Free energy of the Blume–Capel model on the bilayer Lieb lattice with two types of bond

The infinite bilayer Lieb lattice has sites A to F in each cell (x,y). With a bare letter meaning cell 0, the bonds of type 1 are the translates of A–B, A–C, A–C(−1,0), A–E, A–E(0,−1), B–D, B–D(−1,0), B–F and B–F(0,−1); those of type 2 are the translates of C–D and E–F. Each site has a spin σ = +1, 0 or −1. The Boltzmann weight has a factor (3/4)^(σᵢσⱼ) for each bond of type 1, (1/2)^(σᵢσⱼ) for each bond of type 2 and (2/3)^(σᵢ²) for each site. Z sums these weights on a box of N sites with free boundaries. Bound p = lim (ln Z)/N, which is −βf per site.

Bounds are rounded outwards (lower ones down, upper ones up). Gaps and percentages come from the printed numbers.

Give the states +, 0, − independent probabilities (2/7, 3/7, 2/7) on every site. By Gibbs–Bogoliubov, p is at least any state's entropy plus its mean log weight, here 1.07899 + (4/7) ln(2/3), so p ≥ 0.8472.

Order the sites by y, then x, then letter, and write the weight as a product of one factor W per site, which depends on that site and on a few earlier ones, its shield. Summing over the last site turns its W into a number R(shield), and so on backwards, so each site multiplies Z by between min R and max R. Moving a positive factor from some sites in one W to their translates in another leaves p unchanged, and can make R more even. Each site is numbered 0, and its shield 1, 2, … is the first k of its list, but always includes those before the semicolon, with which it interacts.
A: C(−1,0), E(0,−1); D(−1,0), F(0,−1), E(1,−1), F(1,−1), E(−1,0)
B: A, D(−1,0), F(0,−1); F(1,−1), E(1,−1), F(−1,0), F(2,−1)
C: A; B, E(1,−1), F(1,−1), E(2,−1), F(2,−1), E(3,−1)
D: C, B; F(1,−1), E(1,−1), F(2,−1), E(2,−1), F(3,−1)
E: A; B, E(−1,0), F(−1,0), E(−2,0), C, E(1,−1)
F: E, B; F(−1,0), E(−1,0), F(−2,0), D, F(1,−1)
Shield states are listed up to reversing all spins.

With nothing moved, only the sites that interact with site 0 matter.
A: W = (3/4)^(σ₀σ₁ + σ₀σ₂) · (2/3)^(σ₀²), so R(++) = 3/8 + 1 + 32/27 = 553/216, R(+0) = R(0+) = 1/2 + 1 + 8/9 = 43/18, R(+−) = R(00) = 2×2/3 + 1 = 7/3.
B: W = (3/4)^(σ₀σ₁ + σ₀σ₂ + σ₀σ₃) · (2/3)^(σ₀²), so R(+++) = 0.281 + 1 + 1.580 = 2.861, R(++0) = R(+0+) = R(0++) = 0.375 + 1 + 1.185 = 2.560, R(+0−) = R(+−0) = R(0+−) = R(000) = 2×0.6667 + 1 ≈ 2.333, and otherwise R = 2.389.
C: W = (3/4)^(σ₀σ₁) · (2/3)^(σ₀²), so R(+) = 1/2 + 1 + 8/9 = 43/18, R(0) = 2×2/3 + 1 = 7/3.
D: W = (3/4)^(σ₀σ₂) · (1/2)^(σ₀σ₁) · (2/3)^(σ₀²), so R(++) = 1/4 + 1 + 16/9 = 109/36, R(+0) = 1/3 + 1 + 4/3 = 8/3, R(+−) = 4/9 + 2 = 22/9, R(0+) = 1/2 + 1 + 8/9 = 43/18, R(00) = 2×2/3 + 1 = 7/3.
E: W = (3/4)^(σ₀σ₁) · (2/3)^(σ₀²), so R(+) = 1/2 + 1 + 8/9 = 43/18, R(0) = 2×2/3 + 1 = 7/3.
F: W = (3/4)^(σ₀σ₂) · (1/2)^(σ₀σ₁) · (2/3)^(σ₀²), so R(++) = 1/4 + 1 + 16/9 = 109/36, R(+0) = 1/3 + 1 + 4/3 = 8/3, R(+−) = 4/9 + 2 = 22/9, R(0+) = 1/2 + 1 + 8/9 = 43/18, R(00) = 2×2/3 + 1 = 7/3.
Hence, rounding outwards, 7/3 × 2.333 × 7/3 × 7/3 × 7/3 × 7/3 ≤ e^(6p) ≤ 553/216 × 2.862 × 43/18 × 109/36 × 43/18 × 109/36, and 0.847 ≤ p ≤ 0.992.

At k = 1, move factors from 1 of D to 0 of C and 1 of F to 0 of E.
A: W = (3/4)^(σ₀σ₁ + σ₀σ₂) · (2/3)^(σ₀²), so R(++) = 3/8 + 1 + 32/27 = 553/216, R(+0) = R(0+) = 1/2 + 1 + 8/9 = 43/18, R(+−) = R(00) = 2×2/3 + 1 = 7/3.
B: W = (3/4)^(σ₀σ₁ + σ₀σ₂ + σ₀σ₃) · (2/3)^(σ₀²), so R(+++) = 0.281 + 1 + 1.580 = 2.861, R(++0) = R(+0+) = R(0++) = 0.375 + 1 + 1.185 = 2.560, R(+0−) = R(+−0) = R(0+−) = R(000) = 2×0.6667 + 1 ≈ 2.333, and otherwise R = 2.389.
C: W = (3/4)^(σ₀σ₁) · (2/3)^(σ₀²) · (8/7)^(σ₀²), so R(+) = 4/7 + 1 + 64/63 = 163/63, R(0) = 2×16/21 + 1 = 53/21.
D: W = (3/4)^(σ₀σ₂) · (1/2)^(σ₀σ₁) · (2/3)^(σ₀²) · (7/8)^(σ₁²), so R(++) = 7/32 + 7/8 + 14/9 = 763/288, R(+0) = R(00) = 7/24 + 7/8 + 7/6 = 7/3, R(+−) = 7/18 + 2×7/8 = 77/36, R(0+) = 1/2 + 1 + 8/9 = 43/18.
E: W = (3/4)^(σ₀σ₁) · (2/3)^(σ₀²) · (13/12)^(σ₀²), so R(+) = 13/24 + 1 + 26/27 = 541/216, R(0) = 2×13/18 + 1 = 22/9.
F: W = (3/4)^(σ₀σ₂) · (1/2)^(σ₀σ₁) · (2/3)^(σ₀²) · (12/13)^(σ₁²), so R(++) = 3/13 + 12/13 + 64/39 = 109/39, R(+0) = 4/13 + 12/13 + 16/13 = 32/13, R(+−) = 16/39 + 2×12/13 = 88/39, R(0+) = 1/2 + 1 + 8/9 = 43/18, R(00) = 2×2/3 + 1 = 7/3.
Hence, rounding outwards, 7/3 × 2.333 × 53/21 × 77/36 × 22/9 × 88/39 ≤ e^(6p) ≤ 553/216 × 2.862 × 163/63 × 763/288 × 541/216 × 109/39, and 0.848 ≤ p ≤ 0.978.

Next, arbitrary moved factors are optimized for each side separately, the lower one by a local search. The upper bound is then the Markov entropy decomposition, which replaces the entropy per site by that of a site given its shield. Gaps are relative to Δ = p − 0.8283, the gain over uniformly random states, which is 0.0684 at the midpoint of the best bounds.
k | shield states | p ≥ | p ≤ | gap/Δ | time
1 | 33 | 0.862 | 0.937 | 110% | 0.1 s
2 | 39 | 0.883 | 0.917 | 50% | 0.1 s
3 | 84 | 0.888 | 0.905 | 25% | 0.1 s
4 | 246 | 0.8952 | 0.8983 | 4.5% | 0.2 s
5 | 732 | 0.8960 | 0.8975 | 2.2% | 0.5 s
6 | 2,190 | 0.89658 | 0.89691 | 0.48% | 4 s
7 | 6,564 | 0.89661 | 0.89688 | 0.39% | 16 s

The Bethe approximation, 0.8953, lies 1.9% of Δ below the best lower bound. At k = 4, the upper bound is 0.992 with nothing moved, 0.9361 with one-site factors, 0.8985 with pairs and 0.8983 with triples, as with all factors.

The local distribution that attains the k = 7 upper bound has, uncertified, ⟨σᵢσⱼ⟩ = −0.116 on type 1, ⟨σᵢσⱼ⟩ = −0.242 on type 2 and ⟨σᵢ²⟩ = 0.614, against 0, 0 and 0.571 in the product state. With the weight (2/3)^(σᵢ²) changed to w^(σᵢ²), the bounds on p are these.
w | product state ≥ | k = 4 ≥ | k = 4 ≤
1/3 | 0.510 | 0.53459 | 0.53544
1/2 | 0.693 | 0.7300 | 0.7320
3/5 | 0.788 | 0.8322 | 0.8348
2/3 | 0.847 | 0.8952 | 0.8983
3/4 | 0.916 | 0.9689 | 0.9726
4/5 | 0.955 | 1.0108 | 1.0148
7/8 | 1.011 | 1.0705 | 1.0751